9 repelling beads joined by 11 springs

Classical beads a to i move in three dimensions. Each of the springs ab, bc, bf, cd, cg, ci, de, ef, fg, fi, gh has the energy r²/2, and each of the 36 pairs of beads adds 1/r, r being their distance. Springs can cross. Enclose the lowest energy E₀.

Bounds are rounded outwards (lower ones down, upper ones up), the best c down, and energies in other dimensions up. Unless stated otherwise, gaps come from the printed bounds.

For any w > 0, 1/r ≥ m(w) − wr²/2 with m = (3/2)w^(1/3), and equality at w = 1/r³. Giving each pair a weight w leaves Σ m(w) plus a quadratic form in the positions, with the matrix Ω = L − L(w), where L is the springs' graph Laplacian and L(w) that of the weights. So Ω ⪰ 0 proves E₀ ≥ Σ m(w).

Equal weights. The degrees are 1, 3, 4, 2, 2, 4, 3, 1, 2, and det(λ − L) = λ(λ² − 4λ + 2)(λ² − 7λ + 11)(λ⁴ − 11λ³ + 37λ² − 46λ + 18). Its lowest nonzero root, 0.5858, must cover the eigenvalue 9w of L(w), so w = 0.06508 (rounded down) and E₀ ≥ 21.72.

Paths. There are 11, 16, 8, 1 pairs at graph distances D = 1, 2, 3, 4. Try w = c/D³. By Cauchy–Schwarz a pair's r² is at most D times the sum of r² along a shortest path, so it loads each spring there by c/D², shared equally among such paths. The loads, divided by c, are
cd ef: 1 + 4/4 + 2/9 = 2.2222
bc bf cg fg: 1 + (10/3)/4 + (5/2)/9 + (1/2)/16 = 2.1424
ab gh: 1 + 2/4 + 4/9 + 1/16 = 2.0069
ci fi: 1 + (7/3)/4 + 1/9 = 1.6944
de: 1 + 2/4 = 1.5
Loads up to 1 keep Ω ⪰ 0, so c ≈ 0.4500. The unrounded c gives m ≈ 1.1495, 0.5747, 0.3832, 0.2874 and E₀ ≥ 25.19. Testing Ω directly allows c = 0.542, for 26.80.

Free weights. E is convex in the Gram matrix of the beads, so its minimum in 8 dimensions is easy to find, and its unrounded distances give the best w, here rounded down.
pairs | D | r | w | m | r in 3D
ab gh | 1 | 1.291 | 0.464 | 1.1613 | 1.30
bc bf cg fg | 1 | 1.370 | 0.389 | 1.0950 | 1.39
cd ef | 1 | 1.390 | 0.372 | 1.0788 | 1.38
ci fi | 1 | 1.210 | 0.564 | 1.2393 | 1.20
de | 1 | 1.151 | 0.655 | 1.3027 | 1.16
ac af ch fh | 2 | 2.595 | 0.0572 | 0.5779 | 2.62
bd be dg eg | 2 | 2.288 | 0.0834 | 0.6554 | 2.08
bg | 2 | 2.062 | 0.114 | 0.7273 | 2.49
bi gi | 2 | 1.802 | 0.17 | 0.8309 | 1.52
ce df | 2 | 1.813 | 0.167 | 0.8260 | 1.81
cf | 2 | 1.178 | 0.612 | 1.2735 | 1.17
di ei | 2 | 2.047 | 0.116 | 0.7315 | 2.49
ad ae dh eh | 3 | 3.408 | 0.0252 | 0.4398 | 3.15
ag bh | 3 | 3.225 | 0.0298 | 0.4650 | 3.77
ai hi | 3 | 2.944 | 0.0391 | 0.5091 | 2.60
ah | 4 | 4.235 | 0.0131 | 0.3536 | 5.04
Ω has the diagonal 0.289, 1.277, 1.393, 0.473, 0.473, 1.393, 1.277, 0.289, 0.222, and exact elimination finds only the positive pivots 0.289, 0.284, 0.483, 0.08, 0.008, 0.01, 0.04, 0.001. So E₀ ≥ 28.41. Weights of 14 digits (<0.01 s) give 28.43, and with the best of 150 descents in 3D,
28.43 ≤ E₀ ≤ 28.66.

Relative to the upper bound, the gap is 24% with equal weights, 12% with paths, 6.5% with the best c and 0.80% with free weights. The relaxed optimum spans 4 dimensions (numerically), with Σx² = 11.1, 7.47, 1.91, 1.36 along its principal axes. The trial has Σx² = 15.8, 5.29, 1.36. Of the gap, from unrounded values, 0.2% is the quadratic form Ω, and the tangents lose 99.8%, led by the rows of di (27.5%), bi (21.0%) and bg (12.4%). The best energies found in 1D (35.80) and in 2D (29.40) obey the same bound.